Sums of squares for the gap of a 5-state chain with a matrix-product ground state

On an infinite chain with the states |0⟩, |1⟩, |2⟩, |3⟩, |4⟩, Ω has amplitudes ⋯A(s₁)A(s₂)⋯, where
A(0) = [[0,1,0], [−1,0,0], [0,0,−1]]
A(1) = [[0,0,0], [1,0,0], [0,0,0]]
A(2) = [[0,0,1], [0,0,1], [0,1,0]]
A(3) = [[1,0,0], [0,0,0], [0,0,0]]
A(4) = [[0,0,0], [0,0,0], [1,0,0]]
In H = Σhᵢ, each h projects 2 adjacent sites on the kernel of their density matrix in Ω. Bound the bulk gap Δ.

All bounds are rounded outwards (lower ones down, upper ones up). The percentage width comes from the printed bounds, as does the percentage after “at least”, which is rounded down.

The entries of A(s₁)A(s₂) give the 2-site states that occur in Ω:
(1,1): −|00⟩ + |01⟩ + |24⟩ + |33⟩
(1,2): |22⟩ + |30⟩
(1,3): |02⟩ − |20⟩ + |32⟩
(2,1): −|03⟩ + |13⟩ + |24⟩
(2,2): −|00⟩ + |10⟩ + |22⟩
(2,3): −|02⟩ + |12⟩ − |20⟩
(3,1): −|04⟩ − |20⟩ + |21⟩ + |43⟩
(3,2): −|02⟩ + |40⟩
(3,3): |00⟩ + |22⟩ + |42⟩
They span 9 of 25 dimensions. Products of length 2 span all 3×3 matrices and 3 sites have exactly 9 zero-energy states. So on any longer stretch those differ only by their end indices, and Ω is the infinite chain's only one. The range of h, split into the parts P that it does not mix, is the orthogonal complement, spanned by these orthogonal vectors (squared norms in brackets):
P₁: φ₁ = |11⟩ (1); φ₂ = |14⟩ (1); φ₃ = |23⟩ (1); φ₄ = |31⟩ (1); φ₅ = |34⟩ (1); φ₆ = |41⟩ (1); φ₇ = |44⟩ (1)
P₂: φ₈ = |01⟩ − |33⟩ (2); φ₉ = |03⟩ + |13⟩ (2); φ₁₀ = |10⟩ − |22⟩ + |30⟩ + |42⟩ (4); φ₁₁ = |01⟩ − |03⟩ + |13⟩ − 2|24⟩ + |33⟩ (8); φ₁₂ = 8|00⟩ + 3|01⟩ + |03⟩ + 8|10⟩ − |13⟩ + 2|24⟩ + 3|33⟩ − 8|42⟩ (216)
P₃: φ₁₃ = |04⟩ + |21⟩ (2); φ₁₄ = |02⟩ + |12⟩ − |32⟩ + |40⟩ (4); φ₁₅ = |12⟩ + |20⟩ + |32⟩ + |43⟩ (4); φ₁₆ = 2|04⟩ − |12⟩ − |20⟩ − 2|21⟩ − |32⟩ + 3|43⟩ (20)

The transfer map E(X) = ΣA(s)XA(s)ᵀ is [[1,0,0,1,1], [0,0,−1,0,1], [0,−1,0,0,1], [2,0,0,0,1], [1,0,0,1,1]] on X₁₁,X₁₂,X₂₁,X₂₂,X₃₃ and [[0,−1,0,1], [1,0,0,1], [0,1,0,−1], [0,1,1,0]] on X₁₃,X₂₃,X₃₁,X₃₂. From (x + 1)²x²(x − 1)²(x − 3)(x² + x + 2) = 0 its top eigenvalue is λ = 3, with left eigenvector L = diag(5, 3, 4) and right R = [[4,1,0], [1,4,0], [0,0,4]]. The next in modulus is 1.414e^(±0.62πi), so the correlation length is 1.33.

Upper bound. Superpose, with phases zˣ = e^(ikx), the states in which site x has B in place of A, where B(0) = 3e₁₃ + 3e₃₂, B(1) = 0, B(2) = −3e₁₂ − e₂₂ + 3e₃₃, B(3) = e₃₁, B(4) = −e₁₁ in matrix units eᵢⱼ. A term of H feels only the copies with B under it, and each φ with N ≠ 0 contributes:
φ | N = ⟨φ|BA + zAB⟩ | tr(N†LNR)/‖φ‖²
φ₂ | −ze₂₁ | 12
φ₃ | ze₁₁ + ze₂₁ | 32
φ₅ | −ze₁₁ | 20
φ₇ | −ze₃₁ | 16
φ₈ | 2e₃₁ | 32
φ₉ | −ze₃₁ | 8
φ₁₀ | 2e₁₃ + e₂₃ + (−2−2z)e₃₂ | 55 + 32 cos k
φ₁₁ | (−2+z)e₃₁ | 10 − 8 cos k
φ₁₂ | −16e₁₃ + (−6−z)e₃₁ | 238/9 + (8/9) cos k
φ₁₃ | (−1+z)e₂₁ | 12 − 12 cos k
φ₁₄ | (2+2z)e₁₂ + 2e₃₃ | 56 + 40 cos k
φ₁₅ | 2e₁₁ + e₂₁ − 2e₃₃ | 39
φ₁₆ | 6e₁₁ + (1+2z)e₂₁ + 2e₃₃ | 211/5 + (12/5) cos k
The sum 16229/45 + (2488/45) cos k, over λ²tr(LR) = 432, is the energy per site: 37/48 at k = 2π/3. Copies 0,1,2,3 sites apart overlap by 29/6, −7/8, −137/144, 653/1296, and the Fourier sum of all overlaps is the squared norm per site, 7.813. So Δ ≤ 0.0987. The single mode Σₓe^(ikx)(Oₓ − ⟨O⟩)Ω with O = |0⟩⟨3| and k = π gives 0.482. Optimizing B on 1, 2, 3 sites (36, 180, 900 parameters, 6 s) gives Δ ≤ 0.0893, 0.0805, 0.0797 at k = 5π/8.

Lower bounds. Let εₘ be the least nonzero level of m consecutive terms with open ends. Terms more than 1 apart commute, so their products are ≥ 0, and ‖h‖ ≤ 1. Squaring the block and adding its translates, as Knabe did, then gives Δ ≥ (mεₘ − 1)/(m − 1), which no length below makes positive. More flexibly, a semidefinite program makes Σᵢⱼhᵢhⱼ/(m − |i − j|) − γΣhᵢ/m + Y⊗1 − 1⊗Y ≥ 0 on the block, where Y acts on the excited states of m − 1 terms, within each class of strings that they connect. Over all translates Y cancels and only distant products are missing, so H² ≥ γH and Δ ≥ γ.
m | largest matrix | εₘ ≥ | unknowns in Y | γ | seconds
2 | 56 | 0.1123 | 32 | fails (≈ −0.36) | 0.1
3 | 299 | 0.0885 | 2666 | 0.0582 | 12

What mattered at m = 3. Each version of that inequality is limited by a worst block state (uncertified), whose products at distance 0, 1, … add up to about the best γ, in units of its energy. With Y = 0 it has 17, 51, 32% of its energy on successive terms, whereas Y forces equal shares.
version | % of its energy in the leading parts of h | products by distance | γ
Y = 0 | P₃: 40, P₁: 33, P₂: 27 | 1.000, −1.370, 0.025 | none
no products beyond distance 1 | P₂: 41, P₃: 35, P₁: 24 | 1.000, −1.096 | none
full | P₃: 36, P₂: 35, P₁: 29 | 1.0000, −0.9936, 0.0519 | 0.0582
The best trial state puts 31, 33, 36% of its energy in P₁, P₂, P₃.

So 0.0582 ≤ Δ ≤ 0.0797, a width of 27% of the upper bound. The level ε₃ exceeds Δ by at least 11%. A ring of 6 sites has gap 0.0817 (uncertified), but these bounds are for the infinite chain.